Gap between bands −2 and −1 in the continuum model of graphene twisted by 1.5°

Write wave vectors in the basis of two unit moiré reciprocal vectors, the second 60° anticlockwise of the first, so that G has integer entries and K = (1/3, 1/3). In one valley and in meV, layer 1 has 450 σ·p with p = k + G + K, and layer 2 has 450 σ·p with p = k + G − K. Tunnelling from 2 to 1 is T = Σ (40 + 110 σ·n) exp(iq·r), over q = (−1/3, −1/3), (2/3, −1/3), (−1/3, 2/3), where n is q's direction turned anticlockwise by 90°. Number the bands in order as …, −1, 1, …, continuing from the bare cones. Bound Δ = min E₋₁(k) − max E₋₂(k).

Bounds, including those on ‖W‖ and |k| below, are rounded outwards (lower ones down, upper ones up). Percentages and bounds on Δ come from the printed numbers.

T is 40 times one sum of three phases on its diagonal, and 110 times two others off it, and the three sums' squared sizes add up to 9. So W, which is all of H but the kinetic term, has ‖W‖ ≤ 3√(40² + 110²) ≤ 352.

H has no lowest level, so a truncated matrix A gives no bound by itself. In the window |E| < 250, and for |k| ≤ 0.578, an omitted wave keeps a margin d = 450(|G ± K| − 0.578) − 352 − 250. If every d is positive, the omitted block of H − E has an inverse between ±1/d, even while W is being switched on. So by the Schur complement, with N states kept, bands −2 and −1 lie between levels N/2 − 1 and N/2 of A − R and the same levels of A + R, where R = Σ W|p⟩⟨p|W/d over the omitted states. A bound counts only if it falls inside the window. Where a coarse search puts the edges:

states | least d | E₋₂ at (1/6, 0), in A | certified | E₋₁ at Γ, in A | certified
24 | 450(√(7/3) − 0.578) − 602 ≈ −175 | −142.64 | no bound | −59.78 | no bound
48 | 450(√(13/3) − 0.578) − 602 ≈ 75 | −142.17 | [−143.1, −140.7] | −59.59 | [−60.6, −58.3]
108 | 450(√(25/3) − 0.578) − 602 ≈ 437 | −142.165 | [−142.166, −142.165] | −59.603 | [−59.604, −59.603]

In A, E₋₂ is too low with 24 states, and E₋₁ is too low with 24 states and too high with 48 states. Threefold rotations leave 1/3 of the zone, a polygon with corners Γ = (0, 0), M′ = (1/2, −1/2), M = (0, 1/2), K′ = (2/3, −1/3) and K = (1/3, 1/3).

k | bare cones | E₋₂ | E₋₁
Γ | −260, −260 | [−148.4, −148.3] | [−59.7, −59.6]
M′ | −130, −130 | [−186.2, −186.1] | [−25.0, −24.9]
K | −260, 0 | [−213.2, −213.1] | [−0.1, 0.1]
K′ | −260, 0 | [−213.2, −213.1] | [−0.1, 0.1]

A is affine in k. On a triangle, the top Ritz value of A + R in the centre's states up to band −2 is convex, and so greatest at a corner. Six triangles give E₋₂ ≤ −106.8:

corners | top Ritz value there
Γ, M, (1/6, 1/6) | −106.8, −171.1, −160.1
Γ, (1/3, −1/6), K | −111.6, −128.3, −174.8
Γ, M′, (1/3, −1/6) | −106.8, −171.1, −160.1
(1/6, 1/6), M, K | −158.2, −174.6, −205.0
(1/3, −1/6), M′, K′ | −158.2, −174.6, −205.0
(1/3, −1/6), K′, K | −143.0, −193.8, −155.6

For E₋₁, add to A − R a large multiple of the projector on the centre's states up to band −2. By its rank, the least eigenvalue is still at most the level that bounds E₋₁. That is concave, and so least at a corner. Six triangles give E₋₁ ≥ −92.6:

corners | least eigenvalue there
Γ, M, (1/6, 1/6) | −92.6, −43.5, −37.8
Γ, (1/3, −1/6), K | −87.3, −64.7, −54.4
Γ, M′, (1/3, −1/6) | −92.6, −43.5, −37.8
(1/6, 1/6), M, K | −40.8, −36.6, −11.3
(1/3, −1/6), M′, K′ | −40.8, −36.6, −11.3
(1/3, −1/6), K′, K | −47.0, −30.0, −66.0

Conversely, E₋₂ ≥ −141.6793 at about (0.133, 0), found by the bisection below, and E₋₁ ≤ −59.6031 at Γ, so Δ ≤ 82.0762. The slack is the distance to that, as a share of its size. Now bisect the worst cell repeatedly, each half keeping its parent's bound if that is better.

triangles | max E₋₂ ≤ | min E₋₁ ≥ | Δ ≥ | slack | time
6 + 6 | −106.8 | −92.6 | 14.2 | 83% | 0.3 s
24 + 24 | −139.9 | −63.0 | 76.9 | 6.3% | 1.2 s
100 + 100 | −141.6742 | −59.6035 | 82.0707 | 0.0067% | 5.0 s

So 82.0707 ≤ Δ ≤ 82.0762 meV. Discarding the cells whose bounds rule them out puts the maximum within 0.015 of (0.133, 0) and the minimum within 0.0023 of Γ, up to symmetry, so the gap is indirect.